The magnetization curve of the spin-1 Heisenberg chain with pendant triangles

Each cell n ∈ ℤ has spins aₙ, bₙ and cₙ of length 1 (ħ = 1), and

H = H₀ − h Sᶻ_total, with H₀ = Σₙ [aₙ·aₙ₊₁ + 2 (aₙ·bₙ + aₙ·cₙ) + bₙ·cₙ].

Bound M, the ground state's Sᶻ per cell, for h ≥ 0.

Bounds on energies, M and h are rounded outwards (lower ones down, upper ones up). Widths come from the printed bounds.

Let e(h) be the ground-state energy per cell. At h = 6, the translates of

K = a₁·a₂ + 2 a₁·b₁ + 2 a₁·c₁ + b₁·c₁ − 5.25 aᶻ₁ − 0.75 aᶻ₂ − 6 bᶻ₁ − 6 cᶻ₁

add up to H. The lowest sectors of K begin at −12.967 for total Sᶻ = 1 (16 states), −14.0645 for 2 (10), −13.785 for 3 (4) and −12 for 4 (1). So e(6) ≥ −14.065.

Below, L ≤ e comes in the same way from clusters of up to seven spins, with optimized weights. These are separate certificates, which are not printed, and L(6) = −13.727 improves on the bound from K. A matrix-product state with ⟨H₀⟩ ≤ ε and magnetization m (both rounded safely) gives e ≤ U = ε − hm, rounded up. Reversing all spins shows that M ≥ 0 for h > 0. A ground state at h is a trial state at h′, so (h′ − h)M ≤ U(h) − L(h′), and the best h′ on each side gives the last column. A cluster certificate proves M = 3 for h > 9.124.

h | ε | m | U | L | proved M
0 | −5.5556 | 0 | −5.5556 | −5.667 | within ±0.57
0.75 | −5.2661 | 0.7932 | −5.861 | −5.981 | 0.25 to 1.10
1.5 | −5.0861 | 1 | −6.5861 | −6.685 | 0.80 to 1.25
2.25 | −4.7205 | 1.1781 | −7.3712 | −7.517 | 0.92 to 1.50
3 | −4.1488 | 1.3979 | −8.3425 | −8.495 | 1.10 to 1.68
3.75 | −3.5664 | 1.5707 | −9.4565 | −9.626 | 1.29 to 1.87
4.5 | −2.838 | 1.7472 | −10.7004 | −10.855 | 1.47 to 2.02
5.25 | −1.9504 | 1.9292 | −12.0787 | −12.249 | 1.63 to 2.20
6 | −0.9643 | 2.1045 | −13.5913 | −13.727 | 1.82 to 2.36
6.75 | 0.193 | 2.286 | −15.2375 | −15.389 | 2.01 to 2.51
7.5 | 1.5135 | 2.4713 | −17.0212 | −17.117 | 2.19 to 2.69
8.25 | 2.9507 | 2.6538 | −18.9431 | −19.056 | 2.43 to 2.80
9 | 4.9071 | 2.8796 | −21.0093 | −21.043 | 2.60 to 2.99
9.75 | 6 | 3 | −23.25 | −23.25 | 3

The trial magnetization rises at every step of this grid until it saturates.

At h = 4.5, the rows 3 and 6 give (−8.495 + 10.7004)/1.5 ≤ M ≤ (−10.7004 + 13.727)/1.5. That interval depends on the cluster (a run of sites in the order a₁, b₁, c₁, a₂, …) as follows. The row a₁…a₂ beats the −14.065 of K on the same cluster, because K has simple weights in place of the optimal ones.

best of up to three clusters of each length, by the sum of both L | L(3) | L(6) | M(4.5) | width, as a part of saturation | time
a₁…a₂ | −8.803 | −14.058 | 1.26 to 2.24 | 33% | 0.1 s
a₁…b₂ | −8.803 | −14.032 | 1.26 to 2.23 | 32% | 0.2 s
a₁…c₂ | −8.716 | −14.00001 | 1.32 to 2.20 | 29% | 0.2 s
first table (up to 7 spins) | −8.495 | −13.727 | 1.47 to 2.02 | 18% | 1 s

The rounded table can't prove an exactly flat plateau, but it limits how wide one can be. A state of magnetization M has ⟨H₀⟩ ≥ L + hM for every row of the first table. To be a ground state it must lie at or below every trial energy, which is possible only between the fields listed here for chosen values of M.

M | ⟨H₀⟩ ≥ | lowest h | highest h
0 | −5.667 | 0 | (−5.2661 + 5.667)/0.7932 ≤ 0.51
1 | −5.185 | (−5.185 + 5.2661)/(1 − 0.7932) ≥ 0.39 | (−4.1488 + 5.185)/(1.3979 − 1) ≤ 2.61
2 | −1.727 | (−1.727 + 2.838)/(2 − 1.7472) ≥ 4.39 | (0.193 + 1.727)/(2.286 − 2) ≤ 6.72